The best shape of cluster for the attractive Hubbard model on the body-centred cubic lattice at n = 1

Spin-½ electrons move on an infinite three-dimensional lattice. The bond vectors, in the lattice basis, are (1,0,0), (0,1,0), (0,0,1), (1,1,1). Each site has eight bonds.

  H = −Σ_bonds t T_ij + Σ_sites (U/2) q_i²,

with T_ij = Σ_σ (c†_iσ c_jσ + h.c.) and q_i = n_i − 1. Here t = 1 and U = −4. There is n = 1 electron per site, and e is the ground-state energy per site.

Which of these clusters of seven sites gives the highest lower bound on e? Sites are named by position, so 100 is the site at (1,0,0).
  (a) 000 001 002 012 102 111 222
  (b) 010 011 101 111 112 211 222
  (c) 000 011 101 111 121 211 222
  (d) 000 001 010 011 101 110 212
  (e) 000 001 010 012 112 121 122
  (f) 000 001 010 011 012 021 111
  (g) 000 001 010 011 100 101 110
  (h) 000 001 010 011 100 101 111
  (i) 000 001 010 011 101 111 112

Bounds are rounded outwards (lower ones down, upper ones up). Gaps come from the printed numbers.

Averaging a ground state over the lattice's symmetries keeps its energy and gives equivalent terms equal means. So if a cluster operator h has the same total coefficient, for each type of term, as one cell of H, then e = ⟨h⟩, which is at least the lowest level λ of h over all sectors of particle number and Sᶻ. Particle–hole symmetry makes a chemical potential unnecessary. A cluster's means refer to the lowest state of h, or to a mixture if there are several. A cell has four bonds, so with the sites numbered as listed, equal weights are:
cluster | bonds | shape | weight of a bond | of a site
(a) | 12 16 23 34 35 67 | tree | 2/3 | 1/7
(b) | 12 24 34 45 46 47 | tree | 2/3 | 1/7
(c) | 14 24 34 45 46 47 | star | 2/3 | 1/7
(d) | 12 13 24 25 34 36 57 | 4-ring, three dangling sites | 4/7 | 1/7
(e) | 12 13 25 36 45 57 67 | 6-ring, one dangling site | 4/7 | 1/7
(f) | 12 13 17 24 34 45 46 47 | three 4-rings, two dangling sites | 1/2 | 1/7
(g) | 12 13 15 24 26 34 37 56 57 | three 4-rings | 4/9 | 1/7
(h) | 12 13 15 17 24 26 34 47 56 67 | seven 4-rings | 2/5 | 1/7
(i) | 12 13 16 24 25 27 34 46 56 67 | eight 4-rings | 2/5 | 1/7

Upper bounds come from trial states. Uncorrelated sites, filled at random so as to minimize just the on-site terms, have energy −2. A Hartree–Fock state in a doubled cell (densities that differ by up to 1.28 on equivalent sites) gives e ≤ −3.2318. Separate rods holding 7/12 of the bonds, in matrix-product states of bond dimension 50, give e ≤ −2.8527. A gap is the distance from a lower bound to −3.2318, relative to the energy −2 + 3.2318 = 1.2318 gained over the uncorrelated sites.

N lists the particle numbers in one optimal mixture, with uncertified probabilities.
cluster | equal weights | optimized weights | gap | N | seconds
(a) | −6.2985 | −5.7259 | 202% | 5 (0.19), 6 (0.43), 7 (0.09), 8 (0.04), 9 (0.23), 10 (0.01), others (0.01) | 2
(b) | −5.5870 | −4.7149 | 120% | 3 (0.018), 4 (0.400), 5 (0.038), 6 (0.012), 7 (0.061), 8 (0.012), 9 (0.038), 10 (0.399), 11 (0.018), others (0.004) | 1
(c) | −4.8785 | −4.4157 | 96% | 2 (0.02), 3 (0.02), 4 (0.09), 5 (0.11), 6 (0.18), 7 (0.16), 8 (0.18), 9 (0.11), 10 (0.09), 11 (0.02), 12 (0.02) | 0.9
(d) | −5.7625 | −5.1891 | 159% | 5 (0.08), 6 (0.83), 9 (0.08), others (0.01) | 2
(e) | −6.1077 | −5.7259 | 202% | 6 (0.29), 7 (0.03), 8 (0.67), others (0.01) | 2
(f) | −4.9235 | −4.5278 | 105% | 4 (0.363), 5 (0.013), 6 (0.115), 7 (0.017), 8 (0.115), 9 (0.013), 10 (0.364) | 1
(g) | −5.2665 | −5.1130 | 153% | 6 (0.50), 8 (0.50) | 0.8
(h) | −4.7322 | −4.4721 | 101% | 6 (0.49), 8 (0.51) | 1
(i) | −4.4874 | −4.2015 | 79% | 4 (0.02), 5 (0.02), 6 (0.44), 7 (0.03), 8 (0.44), 9 (0.02), 10 (0.02), others (0.01) | 2

Cluster (i) is best either way. Reweighting helps (b) most, by 0.8721.

The weights of (e) round to
  h = −2.67(T_25 + T_57)/2 − 1.33 T_45 − 2 q_5².
With 0, 1, 2, … electrons the lowest levels are about −2.00, −3.52, −5.726, −5.726, −5.726, −5.726, −5.726, −5.726, −5.726, −5.726, −5.726, −5.726, −5.726, −3.52, −2.00. The proved minimum gives e ≥ −5.7259.

The weights of (c) round to
  h = −4(T_14 + T_24 + T_34 + T_45 + T_46 + T_47)/6 − 2 q_4².
The levels are about −2.00, −2.91, −4.416, −4.416, −4.416, −4.416, −4.416, −4.416, −4.416, −4.416, −4.416, −4.416, −4.416, −2.91, −2.00. The proved minimum gives e ≥ −4.4157.

For (i), h is the sum over rows of the coefficient times the average of the operators.
operators | equal share | mean at equal shares (uncertified) | optimized coefficient, rounded
T_ij, total −4:
  T_12, T_16, T_24, T_46 | 2/5 | 0.50 | −2
  T_13, T_34 | 1/5 | 1.16 | 0
  T_25, T_27, T_56, T_67 | 2/5 | 0.83 | −2
q_i², total −2:
  q_1², q_4² | 2/7 | 0.72 | 0
  q_2², q_6² | 2/7 | 0.71 | −2
  q_3² | 1/7 | 0.62 | 0
  q_5², q_7² | 2/7 | 0.75 | 0
The levels are about −2.00, −3.00, −4.201, −4.201, −4.201, −4.201, −4.201, −4.201, −4.201, −4.201, −4.201, −4.201, −4.201, −3.00, −2.00. The proved minimum gives e ≥ −4.2015. Equal weights let ⟨T_13⟩ exceed ⟨T_12⟩ by 0.66, and the optimum brings both to about 0.68. Site 3 ends up unused.

The gap 0.9697 of (i) splits among the terms of H by the difference of their uncertified means:
term | coefficient per site | mean in the bound | in the best trial state | part of the gap
T_ij | −4 | 0.681 | 0.455 | 0.904
q_i² | −2 | 0.739 | 0.706 | 0.066

Two shapes can share H, each adding its own λ. Pairing (i) with (a), (b), (c), (d), (e), (f), (g) or (h) gains nothing at this precision.

Result: −4.2015 ≤ e ≤ −3.2318, a gap of 79%. The lower bound comes from cluster (i), as worked above.

With U tripled, the optimized bounds become (a) −8.4733, (b) −7.6678, (c) −7.4348, (d) −8.0744, (e) −8.4502, (f) −7.5693, (g) −7.8968, (h) −7.5631 and (i) −7.4336, so the lead is unchanged.